Error bounds on the occupation of 11a′ in methanethiol

Methanethiol, CH₄S, has the SMILES CS, whose order numbers its heavy atoms. The conformer taken has these (x, y, z) in Å and their images under x → −x: C1 (0, −0.23, −0.42), S2 (0, −0.10, 1.36), H on C1 (0.89, 0.21, −0.87), H on C1 (0, −1.30, −0.64), H on S2 (0, 1.23, 1.44). Ĥ is the Coulomb Hamiltonian of 8 electrons (18 more are frozen) in 7 orbitals: 2a″² 9a′² 10a′² 3a″² of Hartree–Fock (RHF) in cc-pVDZ, and the span of their 3 most occupied MP2 natural virtuals. Its rounded integrals define a finite-basis problem, not the continuum one. Energies are in mEh, with totals counted from E(RHF) = −437.725 Eh. The Fock levels are 2a″ −589 (51% on C1), 9a′ −528 (37% on C1), 10a′ −457 (69% on S2), 3a″ −353 (93% on S2), 11a′ 339 (53% on S2), 12a′ 539 and 4a″ 650. Percentages are uncertified weights of orbitals on atoms and, below, of vectors in excitations i → a of the RHF determinant (only the largest are listed).

ψ is the lowest of 254 ¹A′ states (in Cs), and A is the occupation of 11a′, the number of electrons in that orbital. Operators are projected on these states. Enclose ⟨A⟩ in ψ from the means E, a and standard deviations σ, Δ of Ĥ, A in trial states φ: the normalized Møller–Plesset wavefunctions through a given order. A sharp floor under the second level may be used. Bounds are rounded outwards. Widths are taken from the printed bounds; other table entries, intermediate steps and diagnostics use unrounded values.

As an exception, ratios quoted in the text come from the printed numbers. Bounds on sin θ are rounded up, and the worst-case cos θ down.

The one-electron matrix of A has the rounded eigenvalues 0 (×6), 1. Filling the unrounded ones from either end with 4 pairs gives A₋ = 0 ≤ A ≤ A₊ = 2. The determinant is an eigenstate of A, with Δ = 0, and its σ² = 219² is 14% 10a′ 3a″ → 12a′ 4a″, 14% 3a″² → 12a′² and 10% 10a′² → 11a′². The second ¹A′ level (89% 10a′ → 11a′), rounded down, is β = 487. A verified Cholesky factorization of Ĥ − β plus a rank-one term proves that only ψ lies below it (this step needs the whole matrix, and is not timed below).

Write ψ = φ cos θ + χ sin θ, with χ ⊥ φ. Any admixture of levels above β adds to the spread of φ's energy, so (Temple, Eckart) tan θ ≤ σ/(β − E), which for order 1 is 58.77/(487 + 31.2): at worst, sin θ = 0.1127 and cos θ = 0.9936. If B ⪰ 0 has mean b in φ, Cauchy–Schwarz gives ⟨B⟩ ≥ ⟨ψ|B|φ⟩²/b ≥ (b cos θ − Δ sin θ)²/b for a positive bracket (Weinhold). Here a = 0.010 and Δ = 0.1312. For B = A the bracket is 0.010×0.9936 − 0.1312×0.1127 = −0.005, which adds nothing to A₋. For B = 2 − A the bracket is 1.990×0.9936 − 0.1312×0.1127 = 1.962, so ⟨A⟩ ≤ 2 − 1.962²/1.990 ≈ 0.07.

The same steps for each trial state, with the milliseconds taken to find it, give:
φ | dimension | ms | E | σ | a | Δ | sin θ ≤ | lower | upper
RHF | 1 | <0.1 | 0.0 | 219 | 0.000 | 0 | 0.411 | A₋ | 0.34
order 1 | 49 | 0.1 | −31.2 | 58.8 | 0.010 | 0.131 | 0.113 | A₋ | 0.065
order 2 | 218 | 0.2 | −33.6 | 19.8 | 0.017 | 0.170 | 0.0380 | 0.006 | 0.033
order 3 | 254 | 0.2 | −33.8 | 7.17 | 0.019 | 0.182 | 0.0138 | 0.014 | 0.025
order 4 | 254 | 0.2 | −33.9 | 2.66 | 0.0202 | 0.186 | 0.00512 | 0.0183 | 0.0222
order 6 | 254 | 0.3 | −33.9 | 0.367 | 0.02060 | 0.188 | 0.000705 | 0.02034 | 0.02088
order 8 | 254 | 0.4 | −33.9 | 0.0475 | 0.020648 | 0.188 | 9.12×10⁻⁵ | 0.020613 | 0.020682

The width at order 8 is 0.33% of 0.0207, the distance from RHF's 0 to the uncertified true 0.0207.

Diagonalization (uncertified) gives E₀ = −33.89 and ⟨A⟩ = 0.0206523, and locates the slack. For some of the trial states, the table compares the bound on sin θ that an exact E₀ would allow with the true value, and then shows what the error χ is made of and how much it changes ⟨A⟩:
φ | E − E₀ | Eckart's √((E − E₀)/(β − E₀)) | true sin θ | χ | cosine of χ and (A − a)φ | linear term, sin 2θ ⟨χ, Aφ⟩ | ⟨A⟩ − a
order 1 | 2.7 | 0.072 | 0.048 | 80% doubles | 0.66 | 0.0082 | 0.010
order 2 | 0.30 | 0.024 | 0.016 | 65% doubles | 0.63 | 0.0035 | 0.0038
order 3 | 0.038 | 0.0086 | 0.0059 | 58% doubles | 0.59 | 0.0013 | 0.0013
order 4 | 0.0050 | 0.0032 | 0.0021 | 55% doubles | 0.55 | 0.00044 | 0.00044
order 6 | 9.0×10⁻⁵ | 0.00042 | 0.00027 | 54% doubles | 0.46 | 4.8×10⁻⁵ | 4.8×10⁻⁵

At order 2, the bound on sin θ is 2.4 times the truth: it allows for an error only 521 above E₀, while the root-mean-square excitation is 1200.

With order 8's sin θ ≤ 9.12×10⁻⁵, other observables are bounded too:
observable | range | RHF | a | Δ | lower | upper
spatial extent, Σr² over the 8 active electrons, about the centre of nuclear charge (in a₀²) | [48, 74.2] | 68.3314 | 68.2824 | 4.56 | 68.2815 | 68.2833
number of promoted electrons, the total occupation of the orbitals that RHF leaves empty | [0, 6] | 0 | 0.04945 | 0.312 | 0.04938 | 0.04951

Varying C1–S2 (moving its two sides rigidly), with new orbitals, order 8 gives:
C1–S2 | β − E | σ | sin θ ≤ | range | a | Δ | lower | upper
1.50 Å | 575 | 0.0364 | 6.33×10⁻⁵ | [0, 2] | 0.013841 | 0.155 | 0.013821 | 0.013861
1.78 Å | 521 | 0.0475 | 9.12×10⁻⁵ | [0, 2] | 0.020648 | 0.188 | 0.020613 | 0.020682
2.10 Å | 416 | 0.106 | 0.000256 | [0, 2] | 0.04601 | 0.290 | 0.04585 | 0.04616

So ⟨A⟩ rises at each step from 1.50 Å to 2.10 Å.